SU(3) electrons at fillings 1/3, 4/5 and 5/2 of the n = 1 Landau level, with Rytova–Keldysh screening

Electrons with three degenerate flavours on the infinite plane are confined to the n = 1 Landau level, with ν particles per flux quantum. Lengths are in magnetic lengths ℓ, and energies in e²/ℓ. The sheet is polarizable, with screening length 4. The pair potential is v(r) = ∫₀^∞ exp(−z) dz/√(r² + 16z²), with transform v̂(k) = 2π/(k(1 + 4k)). The level's form factor is F = 1 − (1/2)x, with x = k². We bound ε, the least interaction energy per particle less the uniform mean field, over all flavour states, in this projected model.

Bounds are rounded outwards: lower ones and their terms down, and upper ones (the trial states' energies) up. Gaps and percentages come from the printed numbers.

The guiding centres Rⱼ have a structure factor s = ⟨|Σⱼ exp(ik·Rⱼ)|²⟩/N ≥ 0, averaged over angles and without the mean density's peak. Write x = k² and [f] = ∫s f exp(−x/2) dx. A particle has on average aₘ = 2ν − 2(−1)ᵐ + [Lₘ] ≥ 0 partners of relative angular momentum m, with Laguerre's Lₘ(x). Swapping a pair's flavours gives −(−1)ᵐ, so the SU(3) generators' structure factor, also nonnegative, has moments [Lₘ]′ = 16/3 − (4/3)aₘ for even m and −16/3 + (2/3)aₘ for odd m. Pairs of holes can't be negative in number either, so aₘ ≥ 16 − 24/ν for odd m and 8 − 12/ν for even m. With U = (1 − (1/2)x)² v̂/(4π), ε = ε₀ + [U]/2, where ε₀ = −½∫U exp(−x/2) dx = −0.166639, rounded down. Since s ≥ 0, any W ≤ U has [W] ≤ [U], and any Y ≥ 0 has [Y] ≥ 0. A certificate is a W whose moment the constraints bound from below. Interval arithmetic proves each inequality for all x > 0.

ν = 1/3.
W = (133/15000)L₀ + 0.0085L₂ + 0.002L₃ = 581/30000 − 0.023x + 0.0145x²/2 − 0.002x³/6 ≤ U
Y = 0.0001L₀ ≥ 0

x | 0.5 | 1 | 2.1 | 4 | 8.6 | 15
U | 0.1039 | 0.0250 | 0.0001 | 0.0278 | 0.1459 | 0.3307
W | 0.0096 | 0.0033 | −0.00005 | 0.0220 | 0.1458 | 0.1806
Y | 0.0001 | 0.0001 | 0.0001 | 0.0001 | 0.0001 | 0.0001

So [W] − [Y]′ = 0.0302 − (581/15000)ν + 0.009a₀ + 0.0085a₂ + 0.002a₃, and ε ≥ −0.16664 + 0.00864 = −0.15800.

ν = 4/5.
W = 0.0042L₀ + 0.0043L₂ + 0.0001L₅ = 0.0086 − 0.0091x + 0.0053x²/2 − 0.001x³/6 + 0.0005x⁴/24 − 0.0001x⁵/120 ≤ U

x | 0.5 | 1 | 1.9 | 2 | 4 | 8.3 | 15.2
U | 0.1039 | 0.0250 | 0.0001 | 0 | 0.0278 | 0.1375 | 0.3366
W | 0.0047 | 0.0020 | −0.00002 | −0.00003 | 0.0084 | 0.0864 | 0.3332

So [W] = 0.0168 − 0.0172ν + 0.0042a₀ + 0.0043a₂ + 0.0001a₅, and ε ≥ −0.16664 + 0.00152 = −0.16512.

ν = 5/2.
W = 0.0084L₀ + 0.008L₂ + 0.0016L₃ = 0.018 − 0.0208x + 0.0128x²/2 − 0.0016x³/6 ≤ U

x | 0.5 | 1 | 2.1 | 4 | 7 | 9.9 | 15
U | 0.1039 | 0.0250 | 0.0001 | 0.0278 | 0.1020 | 0.1825 | 0.3307
W | 0.0092 | 0.0033 | 0.0001 | 0.0201 | 0.0945 | 0.1806 | 0.2460

So [W] = 0.00232 + 0.0084(a₀ − 16/5) + 0.008(a₂ − 16/5) + 0.0016(a₃ − 32/5), and ε ≥ −0.166639 + 0.001160 = −0.165479.

Upper bounds come from Hartree–Fock states with full flavours and one partly filled. Uniform occupation f of a flavour gives its particles fε₀.

State | ν = 1/3 | ν = 4/5 | ν = 5/2
uniform occupation | −0.0555 | −0.1333 | −0.14997
stripes | −0.1394 (period 5.3) | −0.1569 (period 5.8) | −0.16281 (period 5.2)
triangular Wigner crystal | −0.1459 | −0.1607 (of holes) | −0.16295
triangular crystal of 2-particle bubbles | −0.1447 | −0.1567 (of holes) | −0.16333
triangular crystal of 3-particle bubbles | −0.1354 | – | −0.16308

Optimized lower bounds follow, first from the pair constraints up to a given m, and last with one group of them left out.

Constraints | ν = 1/3 | ν = 4/5 | ν = 5/2 | Time
s ≥ 0 alone | −0.1667 | −0.1667 | −0.16664 | –
m ≤ 1 | −0.1667 | −0.1667 | −0.16664 | 0.05 s
m ≤ 3 | −0.1577 | −0.1654 | −0.16547 | 0.09 s
m ≤ 5 | −0.1575 | −0.1651 | −0.16547 | 0.1 s
m ≤ 7 | −0.1574 | −0.1651 | −0.16547 | 0.1 s
m ≤ 11 | −0.1574 | −0.1651 | −0.16547 | 0.2 s
m ≤ 15 | −0.1573 | −0.1651 | −0.16546 | 0.2 s
m ≤ 19 | −0.1573 | −0.1651 | −0.16546 | 0.3 s
m ≤ 19 without aₘ ≥ 0 | −0.1667 | −0.1667 | −0.16546 | –
m ≤ 19 without the flavour channel | −0.1573 | −0.1651 | −0.16546 | –
m ≤ 19 without hole pairs | – | – | −0.16664 | –

With gaps relative to the best trial energy:
At ν = 1/3, −0.1573 ≤ ε ≤ −0.1459 (7.8%); at maximal polarization, the pair constraints of the one partly filled flavour give ε ≥ −0.1572.
At ν = 4/5, −0.1651 ≤ ε ≤ −0.1607 (2.7%); at maximal polarization, the pair constraints of the one partly filled flavour give ε ≥ −0.1627.
At ν = 5/2, −0.16546 ≤ ε ≤ −0.16333 (1.3%); at maximal polarization, the pair constraints of the one partly filled flavour give ε ≥ −0.16544.

The first amplitudes at the relaxations' optima are uncertified, and 0 means under 0.0005.

m | 0 | 1 | 2 | 3 | 4 | 5 | 6 | 7
pseudopotential Vₘ | 0.290 | 0.248 | 0.232 | 0.205 | 0.186 | 0.172 | 0.162 | 0.153
ν = 1/3: aₘ with pair constraints | 0 | 0.23 | 0 | 0 | 0 | 2.68 | 3.71 | 0
in the best trial state | 0 | 0.28 | 0 | 1.40 | 0 | 2.08 | 0 | 1.52
ν = 4/5: aₘ with pair constraints | 0 | 3.07 | 0 | 0.93 | 4.29 | 0 | 0 | 4.83
in the best trial state | 0 | 3.00 | 0 | 3.04 | 0 | 3.18 | 0 | 3.35
ν = 5/2: aₘ with pair constraints | 3.20 | 6.68 | 3.20 | 6.40 | 3.23 | 7.50 | 3.20 | 6.62